Driven Jaynes–Cummings model with a Stark term and a Kerr term: bounds on ⟨σz⟩

A doublet (σz = ±1, σ₊ = σ₋† = |↑⟩⟨↓|) couples to an untruncated oscillator a. In units of a's quantum,
H = a†a + 0.5σz + 0.1σz a†a + 0.5a†²a² + (aσ₊ + a†σ₋) + (σ₊ + σ₋).
Enclose ⟨σz⟩ in the lowest of the states that H connects to |0,↓⟩ (no quanta).

Bounds are rounded outwards (lower ones down, upper ones up), and pivots are rounded down. Widths come from the printed numbers.

aσ₊ annihilates |0,↓⟩, and σ₊ and a†σ₋ alternately generate |0,↓⟩, |0,↑⟩, |1,↓⟩, |1,↑⟩, |2,↓⟩, …. In this chain d(n) = ⟨n|H|n⟩ and β(n) = ⟨n−1|H|n⟩², counting sites from 0.
|j,↓⟩: d(2j) = j − 0.5 − 0.1j + 0.5j(j−1) = 0.5j² + 0.4j − 0.5, β(2j) = j.
|j,↑⟩: d(2j+1) = j + 0.5 + 0.1j + 0.5j(j−1) = 0.5j² + 0.6j + 0.5, β(2j+1) = 1.
Thus d = −0.5, 0.5, 0.4, 1.6, 2.3, 3.7, 5.2, 6.8, … and β = 0, 1, 1, 1, 2, 1, 3, 1, ….

The lowest state is a trial state for H + εσz, whose lowest level therefore obeys E(ε) ≤ E(0) + ε⟨σz⟩. So E(0) is needed from above, and E(±ε) from below. The state ψ = (50, −44, 32, −13, 5, −1) has Σψ² = 5655 and Σdψ² = −1250 + 968 + 409.6 + 270.4 + 57.5 + 3.7 = 459.2, and the links subtract 2(2200√1 + 1408√1 + 416√1 + 65√2 + 5√1) ≥ 8241.84, so ⟨H⟩ ≤ (459.2 − 8241.84)/5655 ≤ −1.3762. Its own value of σz, (−2500 + 1936 − 1024 + 169 − 25 + 1)/5655 ≈ −0.255, is no bound.

For ε = 0.05, d(2j) = 0.5j² + 0.4j − 0.55 and d(2j+1) = 0.5j² + 0.6j + 0.55. For any weight q > 0, a link can lower the energy by at most qψ(n)² + (β/q)ψ(n−1)², by a completed square. So H ≥ diag R, with R(n) = d(n) − q(n) − β(n+1)/q(n+1) and q(0) = 0. The weights q(2j) = 1.25j and q(2j+1) = 1.25 give
R(2j) = 0.5j² + 0.4j − 0.55 − 1.25j − 0.8 = 0.5j² − 0.85j − 1.35,
R(2j+1) = 0.5j² + 0.6j + 0.55 − 1.25 − 0.8 = 0.5j² + 0.6j − 1.5.
Beyond site 5, R(n) ≥ R(6) = 0.6 ≥ x = −1.3905, so there the pivots of H − x, eliminated inwards by p(n) = d(n) − x − β(n+1)/p(n+1), are at least q(n). From q(6) = 3.75, rounding down:
p(5): 5.1405 − 3/3.75 → 4.3405
p(4): 3.6405 − 1/4.3405 → 3.4101
p(3): 3.0405 − 2/3.4101 → 2.454
p(2): 1.7405 − 1/2.454 → 1.333
p(1): 1.9405 − 1/1.333 → 1.1903
p(0): 0.8405 − 1/1.1903 → 0.0003
All are positive, so E(0.05) ≥ −1.3905.

For ε = −0.05, d(2j) = 0.5j² + 0.4j − 0.45 and d(2j+1) = 0.5j² + 0.6j + 0.45. The same q gives R(2j) = 0.5j² − 0.85j − 1.25 and R(2j+1) = 0.5j² + 0.6j − 1.6. Beyond site 5, R(n) ≥ R(6) = 0.7 ≥ x = −1.3646, and from q(6) = 3.75:
p(5): 5.0146 − 3/3.75 → 4.2146
p(4): 3.7146 − 1/4.2146 → 3.4773
p(3): 2.9146 − 2/3.4773 → 2.3394
p(2): 1.8146 − 1/2.3394 → 1.3871
p(1): 1.8146 − 1/1.3871 → 1.0936
p(0): 0.9146 − 1/1.0936 → 0.0001
So E(−0.05) ≥ −1.3646.

Hence ⟨σz⟩ ≥ (−1.3905 + 1.3762)/0.05 = −0.286 and ⟨σz⟩ ≤ (−1.3762 + 1.3646)/0.05 = −0.232. With more digits in the energies:
last site kept | ε | lower | upper | width/range of σz
2 | ±0.1 | −1.91 | 1.27 | 1.6
2 | ±0.01 | −15.9 | 15.3 | 16
2 | ±0.001 | −156 | 155 | 156
5 | ±0.1 | −0.294 | −0.222 | 0.036
5 | ±0.01 | −0.282 | −0.235 | 0.024
5 | ±0.001 | −0.46 | −0.06 | 0.20
9 | ±0.1 | −0.292 | −0.224 | 0.034
9 | ±0.01 | −0.2620 | −0.2552 | 0.0034
9 | ±0.001 | −0.25894 | −0.25826 | 3.4e-4

The curvature −E″(0) ≈ 0.67 adds about 0.67|ε| to the width at small ε, while errors in the energies are divided by |ε|. From the row with last site 9 and ε = ±0.001, −0.25894 ≤ ⟨σz⟩ ≤ −0.25826.